24 spin-polarized electrons on Haldane's sphere at 2l = 42 with softened Coulomb repulsion in graphene's n = 1 level

N = 24 spin-polarized electrons share the 43 orbitals of one Landau level on a sphere, a finite shell with l = 21. That is one flux quantum above the value 2l = (5/3) N + 1 of Jain's ν = 3/5 state. With n_m the number of pairs of angular momentum 2l − m (m odd), and Haldane's pseudopotentials V_m as coefficients,
H = 0.3955 n₁ + 0.2871 n₃ + 0.2324 n₅ + 0.201 n₇ + 0.1805 n₉ + 0.166 n₁₁ + 0.1551 n₁₃ + 0.1467 n₁₅ + 0.1399 n₁₇ + 0.1345 n₁₉ + 0.13 n₂₁ + 0.1262 n₂₃ + 0.1231 n₂₅ + 0.1206 n₂₇ + 0.1184 n₂₉ + 0.1167 n₃₁ + 0.1152 n₃₃ + 0.1141 n₃₅ + 0.1133 n₃₇ + 0.1127 n₃₉ + 0.1124 n₄₁.
These are the rounded values for 1/√(r² + 1) (in units of e²/εℓ) in graphene's n = 1 level (equal parts of n = 0 and n = 1), with r the chord in magnetic lengths ℓ and radius √(41/2). There is no neutralizing background. Bound the ground-state energy E.

Bounds are rounded outwards (lower ones down, upper ones up), and the certificate's constant down. Gaps come from the printed numbers.

The 21 numbers n_m ≥ 0 sum to 276. Spread evenly over the pair states they give 52.311, the mean energy of all 8.0×10¹¹ states. The occupations 1100000111111111100000000011111111110000011 of the L_z orbitals give E ≤ 51.085. An unrestricted determinant (2 s) gives E ≤ 50.955. Gaps to the best upper bound are given as shares of the 1.356 gained below that mean.

Minimizing ⟨H⟩ over mean n_m, under conditions that every state obeys, bounds E from below. The rank-k density multipole has the square G_k = 24 + 2 Σ R_k(m) n_m ≥ 0, where the 6j symbol in R_k(m) = 43(−1)^m{21 21 42−m; 21 21 k} makes it a polynomial in x = (42 − m)(43 − m)/924 − 1: R₁ = x, R₂ = (924 x² + x − 308)/615. The 19 holes form h_m = n_m − (5/43) w_m ≥ 0 pairs in a channel of w_m states, so n₁ ≥ 415/43, n₃ ≥ 395/43, n₅ ≥ 375/43 and so on.
With G₁ alone, the minimum 43.148 has n₁₁ ≈ 31.28 and n₁₃ ≈ 244.72, where R₁ ≈ 0.074, −0.058 and G₁ = 0. Dually, with rounded multipliers, every V_m ≥ 0.1599 + 0.0826 R₁, and Σ R_k n_m ≥ −12, so E ≥ 276·0.1599 − 12·0.0826 ≥ 43.141.
With G₁ and G₂ alone, the minimum 46.750 has n₇ ≈ 76.76, n₉ ≈ 131.09 and n₄₁ ≈ 68.15, where R₂ ≈ −0.302, −0.431, 0.994 and G₁ = G₂ = 0. Dually, again with rounded multipliers, every V_m ≥ 0.1755 + 0.1028 R₁ + 0.0396 R₂, so E ≥ 276·0.1755 − 12·0.1424 ≥ 46.729.
With G₁, …, G₃ alone, the minimum 48.932 has n₅ ≈ 116.48, n₇ ≈ 24.04, n₂₃ ≈ 113.72 and n₂₅ ≈ 21.75, where R₃ ≈ −0.429, −0.428, 0.375, 0.257 and G₁ = G₂ = G₃ = 0.
With G₁, …, G₄ alone, the minimum 49.898 has n₃ ≈ 40.87, n₅ ≈ 69.28, n₁₇ ≈ 75.71, n₁₉ ≈ 60.71 and n₄₁ ≈ 29.44, where R₄ ≈ −0.423, −0.331, 0.084, −0.114, 0.978 and G₁ = G₂ = G₃ = G₄ = 0.
Each row gives the bound, and the multipole that its minimum violates most, both from unrounded n_m.
conditions | E ≥ | gap | worst multipole | time
G_k, k ≤ 1 | 43.148 | 576% | G₂ = −249 | 1 ms
G_k, k ≤ 2 | 46.750 | 310% | G₃ = −255 | 2 ms
G_k, k ≤ 3 | 48.932 | 149% | G₄ = −165 | 3 ms
G_k, k ≤ 4 | 49.898 | 78% | G₅ = −146 | 5 ms
G_k, k ≤ 5 | 50.266 | 51% | G₆ = −100 | 6 ms
G_k, k ≤ 6 | 50.388 | 42% | G₁₅ = −95 | 8 ms
G_k, k ≤ 8 | 50.423 | 39% | G₁₅ = −41 | 10 ms
G_k, k ≤ 10 | 50.423 | 39% | G₁₅ = −41 | 10 ms
G_k, k ≤ 12 | 50.425 | 39% | G₁₃ = −66 | 20 ms
G_k, k ≤ 16 | 50.432 | 39% | G₁₈ = −26 | 40 ms
G_k, k ≤ 20 | 50.437 | 38% | G₂₈ = −20 | 0.1 s
G_k, k ≤ 28 | 50.437 | 38% | G₃₀ = −7.6 | 0.3 s
G_k, k ≤ 42 | 50.438 | 38% | all ≥ 0 | 0.3 s
all G_k, holes | 50.457 | 37% | all ≥ 0 | 0.4 s
Onsager's choice, subtracting the potential's own multipole expansion, gives 50.415 (gap 40%).

A rounded certificate for the full linear program subtracts
0.06979 G₁ + 0.04442 G₂ + 0.02479 G₃ + 0.01166 G₄ + 0.00422 G₅ + 0.00087 G₆ + 0.00003 G₁₇ + 0.00009 G₁₈ + 0.00004 G₁₉ + 0.00006 G₂₉ + 0.00004 G₃₀ + 0.00943 h₁ + 0.00036 h₇ + 0.00029 h₉ + 0.00019 h₁₉ + 0.0001 h₂₁ + 0.00006 h₃₁ + 0.00002 h₃₃ + 0.00007 h₃₇
from H, leaving the constant −3.646166 and pair energies ≥ 0.196020. So E ≥ 276·0.196020 − 3.646166 ≥ 50.455. The best trial state's excess of 0.500 over that sits, by unrounded values, in G₃ (23%), G₂ (22%), G₄ (16%), h₁ (14%), G₁ (12%) and G₅ (8%), with the other 5% in smaller terms. The unrounded certificate, which isn't printed, proves the stronger 50.457.

For cubic O, O†O + OO† has no three-body part, so it constrains the n_m too. Its positivity for O = a†a†a† (T1: 59 blocks up to 7×7, 0.1 s) gives 50.507 (gap 33%). Adding O = a†a†a (T2: 63 blocks up to 21×21, 0.5 s) gives 50.620 (gap 25%). In all, 50.620 ≤ E ≤ 50.955, with the lower bound from the run with T2, whose own certificate isn't printed.

The mean n_m for m ≤ 19 at each optimum, and the structure factor from all the unrounded n_m (uncertified):
m | x | spread evenly | linear program | + T1, T2 | best trial
1 | 0.86 | 25.37 | 9.65 | 13.67 | 17.32
3 | 0.69 | 24.15 | 39.37 | 32.26 | 28.26
5 | 0.52 | 22.92 | 32.40 | 26.78 | 25.76
7 | 0.36 | 21.70 | 8.26 | 19.52 | 19.82
9 | 0.21 | 20.48 | 7.79 | 17.21 | 18.42
11 | 0.07 | 19.26 | 24.45 | 18.45 | 19.55
13 | −0.06 | 18.03 | 34.65 | 19.98 | 20.04
15 | −0.18 | 16.81 | 24.34 | 19.62 | 18.73
17 | −0.30 | 15.59 | 7.39 | 17.49 | 16.32
19 | −0.40 | 14.37 | 5.47 | 14.50 | 13.96
G_k/24 for k = 1, …, 12, linear program: 0, 0, 0, 0, 0, 0, 1.28, 3.69, 0, 0.40, 0.76, 0.88.
+ T1, T2: 0.00, 0.02, 0.05, 0.12, 0.24, 0.52, 1.55, 1.04, 0.90, 0.77, 0.65, 0.54.
Best trial: 0.04, 0.10, 0.19, 0.29, 0.39, 0.49, 1.11, 0.95, 0.68, 0.62, 0.58, 0.54.

Adding ⟨H⟩ ≤ 50.955 and extremizing each quantity proves that every ground state has 12.89 ≤ ⟨n₁⟩ ≤ 22.72, 13.33 ≤ ⟨n₃⟩ ≤ 37.51, 1.80 ≤ ⟨G₇⟩ ≤ 51.72 and G₁ ≤ 4.76. As L(L + 1) = 462 G₁, its angular momentum is L ≤ 46, out of a possible 228.